Weighted clusters for the spin-1/2 Heisenberg model in a field on a six-coordinated hexagonal net, J = (1, 1, 1), h = 0.8

Spins 1/2 sit on an infinite six-coordinated hexagonal net. Its 3D cell has six sites (A1 to A6), and A1(0,0,1) is A1 shifted by (0,0,1) cells. Each cell's 18 bonds form three symmetry classes:
class 1, J₁ = 1: A1–A1(0,0,1), A2–A2(0,0,1), A3–A3(0,0,1), A4–A4(0,0,1), A5–A5(0,0,1), A6–A6(0,0,1) (making chains)
class 2, J₂ = 1: A1–A4, A1–A4(0,0,1), A2–A3, A2–A3(0,0,1), A5–A6, A5–A6(0,0,−1) (making chains)
class 3, J₃ = 1: A1–A2, A1–A6(0,1,0), A2–A5(−1,0,1), A3–A4(−1,−1,0), A3–A6, A4–A5 (making chains)
H = Σ J Sᵢ·Sⱼ − h Σ Sᶻᵢ counts each bond once, with h = 0.8 and ħ = 1. Bound the ground-state energy per site, e.

Bounds are rounded outwards (lower ones down, upper ones up). Unless stated otherwise, gaps and percentages come from the printed numbers.

Let c₁, c₂, c₃ be the means of ⟨S·S⟩ over each class and m that of ⟨Sᶻ⟩ over the sites. Then e = c₁ + c₂ + c₃ − 0.8 m. Let each bond take the field (2/15)|J| from each end. One bond splits by its total Sᶻ, with levels −0.75, 0.25, 7/60, 23/60. Term by term, e ≥ −3 × 0.75 = −2.2500.

Any state bounds e from above. These repeat a unit along the given cell vectors, perhaps with commuting or disjoint gates on top, so that interval arithmetic can evaluate them on the infinite lattice.
optimized unit | repeated by | e ≤
18 unentangled spins | (1,0,0) (0,1,0) (0,0,3) | −0.5173
18 spins with 54 commuting gates exp(−iθSᶻSᶻ), one a bond, in local axes | (1,0,0) (0,1,0) (0,0,3) | −0.6439
one 16-site and one 2-site cluster | (1,0,0) (0,1,0) (0,0,3) | −0.6002
one 16-site and one 8-site cluster joined by six 4-site gates | (1,0,0) (0,1,2) (0,0,4) | −0.6389

For Anderson's cluster bound, spread one cell's total couplings, 6 for c₁, 6 for c₂, 6 for c₃ and −4.8 for m, over the matching terms in a cluster, to make an operator W. Averaged over its symmetry copies, ⟨W⟩ = 6e in the ground state, so e ≥ λ/6 for its lowest eigenvalue λ. The weights can be tuned, and other terms added with weights that cancel over equivalent places, since neither changes that average. These are five of 38 clusters tried with tuned weights, each the best trade-off of bound and simplicity in its size range, except IV, picked as a weaker contrast:
I, A1 with its six neighbours: A1, A4, A4(0,0,1), A1(0,0,1), A1(0,0,−1), A2, A6(0,1,0)
II, A1 with its six neighbours and two further sites: A1, A4, A4(0,0,1), A1(0,0,1), A1(0,0,−1), A2, A6(0,1,0), A2(0,0,1), A6(0,1,−1)
III, A1 with its six neighbours and four further sites: A1, A4, A4(0,0,1), A1(0,0,1), A1(0,0,−1), A2, A6(0,1,0), A2(0,0,−1), A6(0,1,1), A2(0,0,1), A6(0,1,−1)
IV, a class-1 bond with eight of its nine neighbours and two further sites: A1, A1(0,0,1), A4, A4(0,0,2), A1(0,0,−1), A1(0,0,2), A2, A6(0,1,1), A2(0,0,1), A6(0,1,0), A3(0,0,1), A5(0,1,1)
V, A1 with its six neighbours and six further sites: A1, A4, A4(0,0,1), A1(0,0,1), A1(0,0,−1), A2, A6(0,1,0), A2(0,0,−1), A6(0,1,1), A2(0,0,1), A6(0,1,−1), A3, A5(0,1,1)

The table has certified lower bounds on e, with the number of free weights in brackets. The gap is from a row's best bound to the best trial state's energy, relative to that energy's magnitude, 0.6439.
cluster | sites | bonds by class | equal weights | tuned weights | added pair terms | added three-site terms | gap | seconds
I | 7 | 3+4+2 | −1.0940 | −0.8271 (5) | −0.8269 (9) | −0.8235 (17) | 28% | 0.6
II | 9 | 5+4+4 | −1.0176 | −0.8252 (8) | −0.8187 (20) | −0.8124 (57) | 26% | 2
III | 11 | 7+4+6 | −0.9453 | −0.8203 (11) | −0.8105 (35) | −0.8040 (141) | 25% | 29
IV | 12 | 5+8+4 | −0.9799 | −0.8501 (11) | −0.8431 (37) | −0.8344 (140) | 30% | 33
V | 13 | 7+8+6 | −0.9602 | −0.8175 (14) | −0.8043 (50) | not run | 25% | 17
On III, tuned weights close 41% of the gap from −0.9453, added pair terms 3.3% and added three-site terms 2.2%. The 11 sites of III beat the 12 of IV by 0.0304.

Number the sites of III from 1 to 11. Each row's terms share its weight evenly.
for | terms | equal weight | mean in a ground state of that W | tuned weight
c₁ | 1–4, 1–5 | 12/7 | −0.227 | 5.64
c₁ | 2–3 | 6/7 | −0.554 | 0.17
c₁ | 6–8, 7–9 | 12/7 | −0.386 | 0.09
c₁ | 6–10, 7–11 | 12/7 | −0.386 | 0.1
c₂ | 1–2, 1–3 | 3 | −0.063 | 3.85
c₂ | 2–5, 3–4 | 3 | −0.260 | 2.15
c₃ | 1–6, 1–7 | 2 | −0.371 | 5.08
c₃ | 4–9, 5–8 | 2 | −0.389 | 0.46
c₃ | 4–10, 5–11 | 2 | −0.389 | 0.46
m | 1 | −24/55 | 0.149 | −2.18
m | 2, 3 | −48/55 | −0.015 | −0.38
m | 4, 5 | −48/55 | −0.108 | −1.01
m | 6, 7 | −48/55 | −0.142 | −0.89
m | 8, 9 | −48/55 | 0.221 | −0.17
m | 10, 11 | −48/55 | 0.221 | −0.17
Equal weights let c₁ be −0.554 on 2–3 but −0.227 on the equivalent 1–4. Tuning gives these two terms the weights 0.17 and 2.8, and both means become −0.303 in a mixture of the tuned W's lowest states. For total Sᶻ = −3/2, −1/2, 1/2, 3/2, 5/2, W's lowest levels are −4.7831, −4.8608, −4.9229, −4.9186, −4.8938, and no other sector goes below the least of them. With these rounded weights, interval Cholesky factorization proves W ≥ −4.9230, so e ≥ −0.8205. The table's −0.8203 comes from a separate certificate, with the weights tuned to seven decimals.

That optimum still tells apart operators that the lattice makes equivalent. Added terms equalize the sets (a), (b) and (c) in turn, each the best of up to four tried, using three of the 24 further free weights.
set | added terms | mean just before its turn | weight
(a) | SˣSˣ + SʸSʸ on 2–7, 3–6 | 0.065 | 0.32
(a) | SˣSˣ + SʸSʸ on 2–8, 3–9 | −0.011 | −0.32
(b) | Sᶻ₂Sᶻ₇, Sᶻ₃Sᶻ₆ | 0.038 | 0.34
(b) | Sᶻ₃Sᶻ₉, Sᶻ₂Sᶻ₈ | −0.013 | −0.34
(c) | SˣSˣ + SʸSʸ on 2–6, 3–7 | 0.060 | 0.17
(c) | SˣSˣ + SʸSʸ on 2–11, 3–10 | 0.001 | −0.17
The 15 earlier weights are now 5.27, 0.16, 0.36, 0.21, 4.19, 1.81, 5.15, 0.42, 0.43, −2.12, −0.36, −0.93, −0.95, −0.23, −0.21. With this rounding, W ≥ −4.9048, so e ≥ −0.8175, a gain of 0.003. With unrounded weights, the three steps bring 35%, 37% and 28% of the gain. The table's −0.8105 comes from a separate certificate, with all 35 free weights tuned to seven decimals.

The best lower bound is the table's entry for III with added three-site terms, whose certificate isn't printed. So −0.8040 ≤ e ≤ −0.6439, which is 0.1266 to 0.2867 below the unentangled state's −0.5173.
uncertified mean | optimum of cluster III | best trial state | difference × coefficient in e
c₁ | −0.2926 | −0.1485 | 0.1441
c₂ | −0.1098 | −0.1446 | −0.0348
c₃ | −0.3664 | −0.2999 | 0.0665
m | 0.0439 | 0.0637 | −0.0158
The last column adds up to 0.1600, which differs from cluster III's gap of 0.1601 owing to rounding.

Retuning cluster III, without added terms, at other values of h gives these bounds, beside its uncertified means:
h | e ≥ | c₁ | c₂ | c₃ | m
0.2 | −0.7975 | −0.31 | −0.11 | −0.37 | 0.02
0.4 | −0.8025 | −0.31 | −0.11 | −0.37 | 0.03
0.6 | −0.8106 | −0.31 | −0.11 | −0.37 | 0.05
1 | −0.8326 | −0.30 | −0.11 | −0.36 | 0.07
1.2 | −0.8480 | −0.29 | −0.11 | −0.35 | 0.08
1.6 | −0.8885 | −0.26 | −0.11 | −0.33 | 0.12
Used as a trial state at another h, the original ground state has energy e + (−m)(h − 0.8), which can't be below that row's bound. Since e ≤ −0.6439, h = 1.6 gives m ≤ (−0.8885 + 0.6439)/(−0.8) ≤ 0.306 and h = 0.2 gives m ≥ (−0.7975 + 0.6439)/0.6 ≥ −0.256.